Three proposed lower bounds for three attracting masses, 3, 7 and 9

In the 3D continuum (ħ = 1), three particles with masses 3, 7 and 9 have
H = p₁²/6 + p₂²/14 + p₃²/18 − 1/r₁₂ − 1/r₁₃ − 3/r₂₃.
E is the bottom of the spectrum at zero total momentum.
Test these claims.
(a) The local energy of exp(−1.05r₁₂ − 9r₁₃/8 − 189r₂₃/32) is at least its value for a large triangle, where the 1/r terms vanish and no cosine exceeds 1: E ≥ (−1.05 − 9/8 − 567/32 − 1.575 − 3.54375 − 189/64)/4.
(b) E is concave in the inverse masses and couplings, so they may be replaced by their means, 37/189 and 5/3. Hall and Post's bound then gives E ≥ −(9/8)·(5/3)²/(37/189).
(c) With reduced masses 2.1, 9/4 and 63/16, no pair can lie below its own ground state, so E ≥ −1.05 − 9/8 − 567/32.

Final and intermediate bounds are rounded outwards (lower ones down, upper ones up) unless marked otherwise, with their coefficients rounded in the safe direction. The gap comes from the printed bounds.

1. A trial state. Any state's mean energy bounds E from above. Put r₁₂ = x + y, r₁₃ = x + z, r₂₃ = y + z, with volume r₁₂r₁₃r₂₃ dx dy dz. For the weight exp(−αx − βy − γz), let Π = αβγ. In units of 1/Π³, the overlap (the integral of 1) is 2(α + β + γ)(αβ + αγ + βγ) − 4Π, and the integral of 1/r₁₂ is 2α²β² + (α + β + γ)Π. By parts, ψ = e^(−F) has ⟨p²⟩ = ⟨∇²F⟩/2. Take ψ = exp(−r₁₂/2 − r₁₃/2 − 5r₂₃/2).
ψ² has (α, β, γ) = (2, 6, 6), Π = 72 and overlap 2·14·60 − 4·72 = 1392. 1/r₁₂ gives 2·12² + 1008 = 1296, 1/r₁₃ gives 2·12² + 1008 = 1296 and 1/r₂₃ gives 2·36² + 1008 = 3600.
Then p₁² gives (1/2)·1296 + (1/2)·1296 = 1296, p₂² gives (1/2)·1296 + (5/2)·3600 = 9648 and p₃² gives (1/2)·1296 + (5/2)·3600 = 9648. The kinetic energy is (1/6)·1296 + (1/14)·9648 + (1/18)·9648 = 10088/7 and the net attraction is 1296 + 1296 + 3·3600 = 13392.
Multiplying the exponents by λ gives ⟨H⟩ ≤ 1.0354λ² − 9.6206λ. At λ ≈ 4.646, E ≤ −9.6206²/(4·1.0354) ≤ −22.34.

2. A bound that holds. Each of these momenta is conjugate to its pair's separation, and is squared using p₁ + p₂ + p₃ = 0:
k₁₂ = 0.9p₁ − p₂/10, k₁₂² = 0.9p₁² + p₂²/10 − 0.09p₃²
k₁₃ = 0.9p₁ − p₃/10, k₁₃² = 0.9p₁² − 0.09p₂² + p₃²/10
k₂₃ = 0.56p₂ − 0.44p₃, k₂₃² = −0.2464p₁² + 0.56p₂² + 0.44p₃²
The kinetic energy is at least 0.111k₁₂² + 0.108k₁₃² + 0.124k₂₃², term by term:
p₁²: 0.9·0.111 + 0.9·0.108 − 0.2464·0.124 ≤ 1/6
p₂²: 0.1·0.111 − 0.09·0.108 + 0.56·0.124 ≤ 1/14
p₃²: −0.09·0.111 + 0.1·0.108 + 0.44·0.124 ≤ 1/18
As ak² − g/r ≥ −g²/(4a), E ≥ −(1/0.111 + 1/0.108 + 9/0.124)/4 ≥ −22.72.

3. The claims.
(a) comes to −7.00 (rounded down), and is false: the trial state lies at least 15.34 below it. Those exponents are half the cusp values, so −1/(2r₁₂) − 1/(2r₁₃) − 3/(2r₂₃) is left over and the local energy has no lower bound.
(b) comes to −15.97 (rounded down), and is false: the trial state lies at least 6.37 below it. Concavity runs the other way: the symmetric system is the mean of the six relabellings of this one, so its energy is at least E.
(c) comes to −19.90 (rounded down), and is false: the trial state lies at least 2.44 below it. At zero total momentum the pairs' kinetic energies add up to the total only with the weights (mᵢ + mⱼ)/19, which are 10/19, 12/19 and 16/19.

Result: −22.72 ≤ E ≤ −22.34. The gap is 1.7% of the trial state's total binding, 22.34.